Symmetry sectors of spinless fermions on two tetrahedra that share an edge

The bonds ⟨ij⟩ are 1–2, 1–3, 1–4, 2–3, 2–4, 3–4, 3–5, 3–6, 4–5, 4–6, 5–6. N fermions have H = Σ [V nᵢnⱼ − t(cᵢ†cⱼ + cⱼ†cᵢ)]. Enclose the lowest eigenvalue E₀, and find its symmetry, for
  (a) N = 4; t = 1; V = −4
  (b) N = 4; t = 1 on 1–2, 5–6 and 3 elsewhere; V = −1
  (c) N = 4; t = 3; V = −2

Bounds are rounded outwards (lower ones down, upper ones up), and the distance from E₀ to the levels of any other sector is rounded down.

(a) Label each site by its occupation, and order the creation operators by site. A symmetry relabels them, and reordering gives a sign. Split the 15 states by their signs under the site swap (1 2)(3 4)(5 6), the site swap (1 5)(2 6)(3 4) and the site swap (1 6)(2 5)(3 4). In a sector, the amplitudes of a few configurations fix the rest, and each row below gives Hψ at one of them.

Sector (+ + +), on 111010, 110011: [[−16, 1], [8, −8]]. Each diagonal entry, less the sizes of the rest of its row, gives the start of a Gershgorin disc: −17, −16. So no level is below −17.

Sector (+ + −), on 111100, 111010, 101110: [[−24, −4, 0], [−1, −16, 1], [0, 4, −20]]. Its characteristic polynomial is x³ + 60x² + 1176x + 7504. At x = −24.53 − u, it is −(u³ + 13.59u² + 37.5627u + 0.239…), which has no zero for u ≥ 0, and at x = −24.52 it has the other sign, about 0.13. So the lowest root lies between −24.53 and −24.52.

Sector (+ − +), on 111100, 111010, 101101: [[−24, −4, 0], [−1, −16, 1], [0, 4, −20]]. Its polynomial is that of (+ + −).

Sector (+ − −), on 111010: one level, −16.

Sector (− + +), on 111010, 101110, 101101: [[−14, 1, −1], [4, −20, −2], [−4, −2, −20]]. Its polynomial is x³ + 54x² + 948x + 5368 = (x + 22)(x² + 32x + 244). The factor x² + 32x + 244 first vanishes at −16 − 2√3 ≈ −19.46. The lowest root is −22.

Sector (− + −), on 111010: one level, −18.

Sector (− − +), on 111010: one level, −18.

Sector (− − −), on 111010: one level, −14.

So −24.53 ≤ E₀ ≤ −24.52, in sectors (+ + −) and (+ − +). Every level of the other sectors is at least 2.52 higher. A bound from the fully symmetric sector alone would have been false.

(b) Split the 15 states by their signs under the site swap (1 2)(3 4)(5 6), the site swap (1 5)(2 6)(3 4) and the site swap (1 6)(2 5)(3 4).

Sector (+ + +), on 111010, 110011: [[−6, 3], [24, −2]]. Its polynomial is x² + 8x − 60. The lowest root is −4 − 2√19 ≈ −12.7178.

Sector (+ + −), on 111100, 111010, 101110: [[−6, −12, 0], [−3, −2, 3], [0, 12, −5]]. Its polynomial is x³ + 13x² − 20x − 336. At x = −12.44 − u, it is −(u³ + 24.32u² + 120.8208u + 0.537…), and at x = −12.43 it is about 0.67. So the lowest root lies between −12.44 and −12.43.

Sector (+ − +), on 111100, 111010, 101101: [[−6, −12, 0], [−3, −2, 3], [0, 12, −5]]. Its polynomial is that of (+ + −).

Sector (+ − −), on 111010: one level, −6.

Sector (− + +), on 111010, 101110, 101101: [[0, 3, −3], [12, −5, −2], [−12, −2, −5]]. Its polynomial is x³ + 10x² − 51x − 504 = (x + 7)(x² + 3x − 72). The lowest root is −3/2 − 3√33/2 ≈ −10.1168.

Sector (− + −), on 111010: one level, −8.

Sector (− − +), on 111010: one level, −8.

Sector (− − −), on 111010: one level, 0.

So E₀ = −4 − 2√19 ≈ −12.7178, in sector (+ + +). Every level of the other sectors is at least 0.27 higher.

(c) Split the 15 states by their signs under the site swap (1 2)(3 4)(5 6), the site swap (1 5)(2 6)(3 4) and the site swap (1 6)(2 5)(3 4).

Sector (+ + +), on 111010, 110011: [[−8, 3], [24, −4]]. Its polynomial is x² + 12x − 40. The lowest root is −6 − 2√19 ≈ −14.7178.

Sector (+ + −), on 111100, 111010, 101110: [[−12, −12, 0], [−3, −8, 3], [0, 12, −10]]. Its polynomial is x³ + 30x² + 224x + 168. At x = −18.2 − u, it is −(u³ + 24.6u² + 125.72u + 0.168), and at x = −18.19 it is about 1.09. So the lowest root lies between −18.2 and −18.19.

Sector (+ − +), on 111100, 111010, 101101: [[−12, −12, 0], [−3, −8, 3], [0, 12, −10]]. Its polynomial is that of (+ + −).

Sector (+ − −), on 111010: one level, −8.

Sector (− + +), on 111010, 101110, 101101: [[−2, 3, −3], [12, −10, −6], [−12, −6, −10]]. Its polynomial is x³ + 22x² + 32x − 1024 = (x + 16)(x² + 6x − 64). The factor x² + 6x − 64 first vanishes at −3 − √73 ≈ −11.54. The lowest root is −16.

Sector (− + −), on 111010: one level, −14.

Sector (− − +), on 111010: one level, −14.

Sector (− − −), on 111010: one level, −2.

So −18.2 ≤ E₀ ≤ −18.19, in sectors (+ + −) and (+ − +). Every level of the other sectors is at least 2.19 higher. A bound from the fully symmetric sector alone would have been false.